Is there a gap in a chain of 4 species with biased exchange?

Each site of an infinite chain has the states |0⟩, |1⟩, |2⟩, |3⟩, and H = Σhᵢ, where hᵢ acts on 2 consecutive sites as P₁ + P₂ + P₃ + P₄ + P₅ + P₆, with orthogonal projectors on
P₁: |01⟩ − 2|10⟩
P₂: |02⟩ − 2|20⟩
P₃: |03⟩ − 4|30⟩
P₄: 2|12⟩ − |21⟩
P₅: |13⟩ − 2|31⟩
P₆: |23⟩ − 2|32⟩
Bound Δ, the infimum of the positive spectrum over all finite defects and domain walls between zero-energy states.

All bounds are rounded outwards (lower ones down, upper ones up). The percentage after “at least” comes from the printed bounds, and is rounded down.

The moves conserve the counts N(1), N(2) and N(3). Up to period 3, the repeating patterns on which no term acts are 0, 1, 2 and 3.

Upper bounds. H maps a finite defect in such patterns only to other shapes and positions of it, and any positive level among these is at least Δ (z is the Bloch phase per step, tried at ±1). A search of hundreds of defects for low levels gave these examples:
- …000 3 000… only hops, in steps of 1. On it 17H = 17 − 4z − 4z⁻¹. At z = 1 this is 9/17.
- …000 1 000… only hops, in steps of 1. On it 5H = 5 − 2z − 2z⁻¹. At z = 1 this is 1/5.

On 3 sites, h₁+h₂ splits the strings on which it acts into connected classes:
001 010 100 (and 9 more with this spectrum): [[1,−2,0], [−2,5,−2], [0,−2,4]]/5, eigenvalues 0, 3/5, 7/5
003 030 300 (and 1 more with this spectrum): [[1,−4,0], [−4,17,−4], [0,−4,16]]/17, eigenvalues 0, 13/17, 21/17
012 021 102 120 201 210 (and 1 more with this spectrum): [[5,−2,−2,0,0,0], [−2,2,0,0,−2,0], [−2,0,5,−2,0,0], [0,0,−2,8,0,−2], [0,−2,0,0,5,−2], [0,0,0,−2,−2,5]]/5, eigenvalues 0, 3/5 (×2), 7/5 (×2), 2
013 031 103 130 301 310 (and 1 more with this spectrum): [[34,−34,−34,0,0,0], [−34,73,0,0,−20,0], [−34,0,73,−20,0,0], [0,0,−20,97,0,−34], [0,−20,0,0,97,−34], [0,0,0,−34,−34,136]]/85, characteristic polynomial x(x − 2)(425x² − 850x + 393)², eigenvalues 0, (85 − 4√34)/85 (×2), (85 + 4√34)/85 (×2), 2

Lower bounds. Let εₘ be the least nonzero level of m consecutive terms with open ends. Terms more than 1 apart commute, so their products are ≥ 0, and ‖h‖ ≤ 1. Squaring the block and adding its translates, as Knabe did, then gives Δ ≥ (mεₘ − 1)/(m − 1). A semidefinite program also finds a γ for which H² − γH splits into positive m-term pieces and positive distant products, so Δ ≥ γ.
m | largest matrix | εₘ ≥ | in the class of | Knabe | unknowns in the program | γ | seconds
2 | 6 | 3/5 | 001 | 1/5 | 6 | 0.200000 | 0.07
3 | 24 | 0.4343 | 0001 | 0.151 | – | not run | 0.03
4 | 60 | 0.3527 | 00001 | 0.136 | – | not run | 0.07
5 | 180 | 0.3071 | 000001 | 0.133 | – | not run | 0.3

A short certificate, checked exactly, is M = {h₁,h₂} + ΣᵢΣ_P aᵢ(P) Pᵢ ≥ 0, where h = ΣP:
projector | a₁, a₂ | 1 − Σa
P₁, P₂, P₄, P₅, P₆ | 2/5, 2/5 | 1/5
P₃ | 1/2, 3/10 | 1/5
The anticommutators have total weight 1 at distance 1, as in H², and farther terms commute and have products ≥ 0. So the translates of M add up to at most H² − (1/5)H, and Δ ≥ 1/5. On each class of connected states on which a term acts, M is
001 010 100 (and 9 more with this spectrum): [[2,−6,4], [−6,18,−12], [4,−12,8]]/25, eigenvalues 0 (×2), 28/25
003 030 300 (and 1 more with this spectrum): [[51,−244,160], [−244,1221,−980], [160,−980,1360]]/2890, eigenvalues 0, 0.112, 0.799
012 021 102 120 201 210 (and 1 more with this spectrum): [[18,−8,−14,4,4,0], [−8,6,4,0,−8,4], [−14,4,18,−20,0,4], [4,0,−20,48,4,−20], [4,−8,0,4,18,−14], [0,4,4,−20,−14,18]]/25, eigenvalues 0 (×3), 28/25 (×2), 14/5
013 031 103 130 301 310 (and 1 more with this spectrum): [[204,−224,−224,80,80,0], [−224,377,136,0,−300,80], [−224,136,367,−260,0,80], [80,0,−260,628,136,−728], [80,−300,0,136,788,−728], [0,80,80,−728,−728,1632]]/850, eigenvalues 0, 0.0682, 0.107, 0.828, 0.896, …

The certificate meets the last defect's level, so Δ = 1/5 exactly. The level ε₅ exceeds Δ by at least 53%.